Second-order bounds on the local spin of Si in triplet BSi⁺

BSi⁺ has a bond of 2.11 Å, with z pointing from B to Si. Ĥ is the Coulomb Hamiltonian of 6 electrons (12 more are frozen) in 8 orbitals: 5σ² 6σ² 7σ¹ 2π¹ of Hartree–Fock (ROHF) in cc-pVTZ, and the 4 virtual combinations closest to the STO-3G space. Its rounded integrals define a finite-basis problem, not the continuum one. Energies are in Eh, with totals counted from E(ROHF) = −313.172 Eh. The spin-averaged Fock levels are 5σ −0.911 (57% on Si), 6σ −0.672 (70% on Si), 7σ −0.400 (87% on B), 2π −0.378/−0.173, 3π −0.064/−0.040 and 8σ 0.153 (60% on Si). Percentages are uncertified weights of orbitals on atoms and, below, of vectors in excitations i → a of the ROHF determinant (only the largest are listed).

ψ is the lowest of 384 ³B₂ states (in C₂v), and A is the local spin of Si, S² of the electrons in its valence atomic orbitals. Operators are projected on these states. Atomic orbitals are the valence STO-3G functions, projected on the active orbitals and Löwdin-orthogonalized. Enclose ⟨A⟩ in ψ with a width quadratic in the error of the trial states φ: configuration interaction truncated by excitation rank. A sharp floor under the second level may be used. Bounds are rounded outwards. Widths are taken from the printed bounds; other table entries, intermediate steps and diagnostics use unrounded values.

As exceptions, shares of the width and ratios quoted in the text come from the printed numbers. The bound s on the sine of φ's angle to ψ is rounded up.

On the ³B₂ states, verified factorizations give A₋ = 0 ≤ A ≤ A₊ = 6. The second ³B₂ level (46% 2π → 3π), rounded down, is β = 0.073. A verified Cholesky factorization of Ĥ − β plus a rank-one term proves that only ψ lies below it (this step needs the whole matrix, and is not timed below). Let E and a be the means in φ, r = (Ĥ − E)φ, σ = ‖r‖ and f = (A − a)φ. By Temple and Eckart, the sine of φ's angle to ψ is at most s = σ/√(σ² + (β − E)²).

For x ⊥ φ, subtracting [Ĥ, |x⟩⟨φ| − |φ⟩⟨x|] from A leaves ⟨A⟩ unchanged since ψ is an eigenstate (the hypervirial theorem). In φ, the mean becomes a′ = a − 2⟨r, x⟩ and the spread ρ = ‖f − Kx‖, where K is Ĥ − E projected off φ. Splitting ψ along and across φ then puts ⟨A⟩ between a′ ∓ 2sρ + s²(A∓ − a′ ∓ 2σ‖x‖), and solving Kx ≈ f removes the term linear in s.

CISDTQ has E = −0.0642 and σ = 0.009310, so s = 0.009310/√(0.009310² + 0.1372²) ≈ 0.0678. It has a = 0.9341, ‖f‖ = 0.7718 and ⟨r, f⟩ = −8.01×10⁻⁵. On f, K has mean 0.49446 and root mean square 0.61761, so the best multiple is x = (0.49446/0.61761²) f = 1.30 f, with ρ = 0.7718×√(1 − (0.49446/0.61761)²) ≈ 0.462. With x minimizing ρ among m vectors f, Kf, …:
m | ms | ρ | ‖x‖ | a′ | 2sρ | lower | upper
0 | – | 0.772 | 0 | 0.9341 | 0.105 | 0.82 | 1.07
1 | 0.5 | 0.462 | 1.00 | 0.9343 | 0.0626 | 0.86 | 1.03
2 | 1 | 0.319 | 1.76 | 0.9343 | 0.0432 | 0.88 | 1.01
4 | 2 | 0.138 | 3.04 | 0.9343 | 0.0187 | 0.911 | 0.977
8 | 3 | 0.0154 | 3.55 | 0.9344 | 0.00209 | 0.927 | 0.961
16 | 4 | 0.000190 | 3.56 | 0.9344 | 2.57×10⁻⁵ | 0.929 | 0.958

At m = 8 the bounds are 0.9344 − 0.00209 − 0.00459×(0.934 + 0.066) and 0.9344 + 0.00209 + 0.00459×(5.066 + 0.066). The two terms in ρ are then 12% of the width, against 84% at m = 0. The last x is 47% 2π → 3π, 28% 6σ → 7σ and 5.6% 6σ → 8σ, and its largest contributions to a′ − a are 0.00020 (5σ² 6σ² → 2π 3π³), 0.00015 (5σ² 6σ² 7σ → 2π² 3π² 8σ) and −8.7×10⁻⁵ (5σ² 6σ² 7σ → 2π 3π³ 8σ).

Diagonalization gives 0.9344, from which these errors are counted. Each row uses the first m within 15% of its best width, and the last column divides its width by 0.126, the distance from ROHF's 0.808 to the uncertified true 0.934 (A₋ or A₊ marks a bound no better than that):
φ | dimension | σ | s | error of a | of the last a′ | width at m = 0 | m used | lower | upper | relative width
ROHF | 1 | 0.223 | 0.951 | −0.13 | 0.038 | 6.0 | 0 | A₋ | A₊ | 48
CIS | 11 | 0.216 | 0.942 | −0.067 | 0.026 | 6.0 | 0 | A₋ | A₊ | 48
CISD | 81 | 0.0684 | 0.456 | −0.024 | −0.00044 | 2.7 | 8 | 0.6 | 2.2 | 13
CISDT | 221 | 0.0495 | 0.344 | −0.0016 | 9.8×10⁻⁵ | 1.9 | 8 | 0.77 | 1.59 | 6.5
CISDTQ | 349 | 0.00931 | 0.0678 | −0.00036 | 5.6×10⁻⁶ | 0.25 | 8 | 0.927 | 0.961 | 0.27
CISDTQ5 | 383 | 0.00270 | 0.0197 | 5.9×10⁻⁵ | −9.0×10⁻⁸ | 0.064 | 16 | 0.9340 | 0.9364 | 0.019

For ROHF and CIS the commutator gains less than 15%. From CIS to CISDTQ5, s falls 48-fold, the plain width 94-fold and the corrected one 2500-fold. The ROHF value, 0.80759, is first excluded by CISDTQ, and CISDTQ5 proves that correlation in this space raises ⟨A⟩ by 0.1264 to 0.1289.

Changing B–Si from 2.11 Å, with new orbitals, CISDTQ5 gives:
B–Si | ROHF | range | s | m | ρ | a′ | lower | upper
1.80 Å | 0.68 | [0, 6] | 0.014 | 16 | 0.00087 | 0.7987 | 0.7985 | 0.7997
2.50 Å | 1.11 | [0, 6] | 0.037 | 16 | 0.00096 | 1.1933 | 1.1916 | 1.1997
2.80 Å | 1.15 | [0, 6] | 0.033 | 16 | 0.0011 | 1.2523 | 1.2508 | 1.2573
3.40 Å | 1.15 | [0, 6] | 0.019 | 16 | 0.00064 | 1.2180 | 1.2175 | 1.2196

So ⟨A⟩ is higher at 2.80 Å than at any other value shown.